Charge transfer with six strictly correlated electrons on 5 sites of a square lattice

A finite lattice model has six electrons, at most two per site. The sites are A (0,0), B (1,0), C (2,0), D (0,1), E (1,1):

  A B C
  D E

The Coulomb pair energy 120/r is rounded to w = 120, 85, 60, 54 at squared distances r² = 1, 2, 4, 5. A pair on one site has w = 360. For 0 ≤ x ≤ 1 the mean occupations are ρ = A 1.1, B 2 − x, C 0.3 + x, D 0.8, E 1.8. A plan is a mixture of configurations (lists of occupied sites) with these means, and V(x) is the least mean repulsion of any plan.

The pair energies are
    A   B   C   D   E
A 360 120  60 120  85
B     360 120  85 120
C         360  54  85
D             360 120
E                 360

Lower bounds. For a potential u on the sites, let c be the least of repulsion minus summed u over the 45 configurations. Averaging over a plan gives V(x) ≥ c + Σ u_i ρ_i(x), a line of slope u_C − u_B. Each u below is optimal at the stated x, and a configuration that attains c is in brackets.
1. At x = 0, u = (300, 430, 0, 60, 366) has c = 2380 − 2192 = 188 (AABBEE) and Σuρ = 1896.8 − 430x, so V ≥ 2084.8 − 430x.
2. At x = 1, u = (211, 337, 211, 0, 302) has c = 1950 − 1574 = 376 (AABCEE) and Σuρ = 1513 − 126x, so V ≥ 1889 − 126x.
3. Lines 1 and 2 cross at x ≈ 0.64, where u = (271, 401, 0, 60, 366) has c = 1950 − 1675 = 275 (AABCEE) and Σuρ = 1806.9 − 401x, so V ≥ 2081.9 − 401x.
4. Lines 2 and 3 cross at x ≈ 0.70, where u = (211, 341, 211, 0, 306) has c = 1950 − 1586 = 364 (AABCEE) and Σuρ = 1528.2 − 130x, so V ≥ 1892.2 − 130x.

Upper bounds. At both ends, and wherever the highest line changes, a plan attains it:
x = 0: 0.6 ABBDEE + 0.2 ABBCDE + 0.1 AABBEE + 0.1 ABBCEE costs 0.6·2140 + 0.2·1774 + 0.1·2380 + 0.1·2080 = 2084.8.
Lines 1 and 3, x = 2.9/29 = 0.1: 0.6 ABBDEE + 0.2 ABBCDE + 0.1 AABCEE + 0.1 ABBCEE costs 0.6·2140 + 0.2·1774 + 0.1·1950 + 0.1·2080 = 2041.8.
Lines 3 and 4, x = 189.7/271 = 0.7: 0.6 ABCDEE + 0.2 ABBCDE + 0.1 AABCEE + 0.1 ABBCEE costs 0.6·1739 + 0.2·1774 + 0.1·1950 + 0.1·2080 = 1801.2.
Lines 4 and 2, x = 3.2/4 = 0.8: 0.6 ABCDEE + 0.2 ABBCDE + 0.1 AABCEE + 0.1 ABCCEE costs 0.6·1739 + 0.2·1774 + 0.1·1950 + 0.1·1950 = 1788.2.
x = 1: 0.6 ABCDEE + 0.2 ABCCDE + 0.1 AABCEE + 0.1 ABCCEE costs 0.6·1739 + 0.2·1648 + 0.1·1950 + 0.1·1950 = 1763.
Mixing neighbouring plans attains it in between, so V is exact throughout. Its greatest sag below its end-to-end chord is 58.34, and relative to that the largest gap was 27% with 2 lines and 0.68% with 3.

At a kink two potentials are optimal, so their difference stops a combination of counts n from fluctuating:
x | slope | in every optimal plan
0.1 | −430 → −401 | n(AB) = 3
0.7 | −401 → −130 | n(C) = 1
0.8 | −130 → −126 | n(BE) = 3
For any bias b between −401 and −130, V(x) − bx is least at x = 0.7.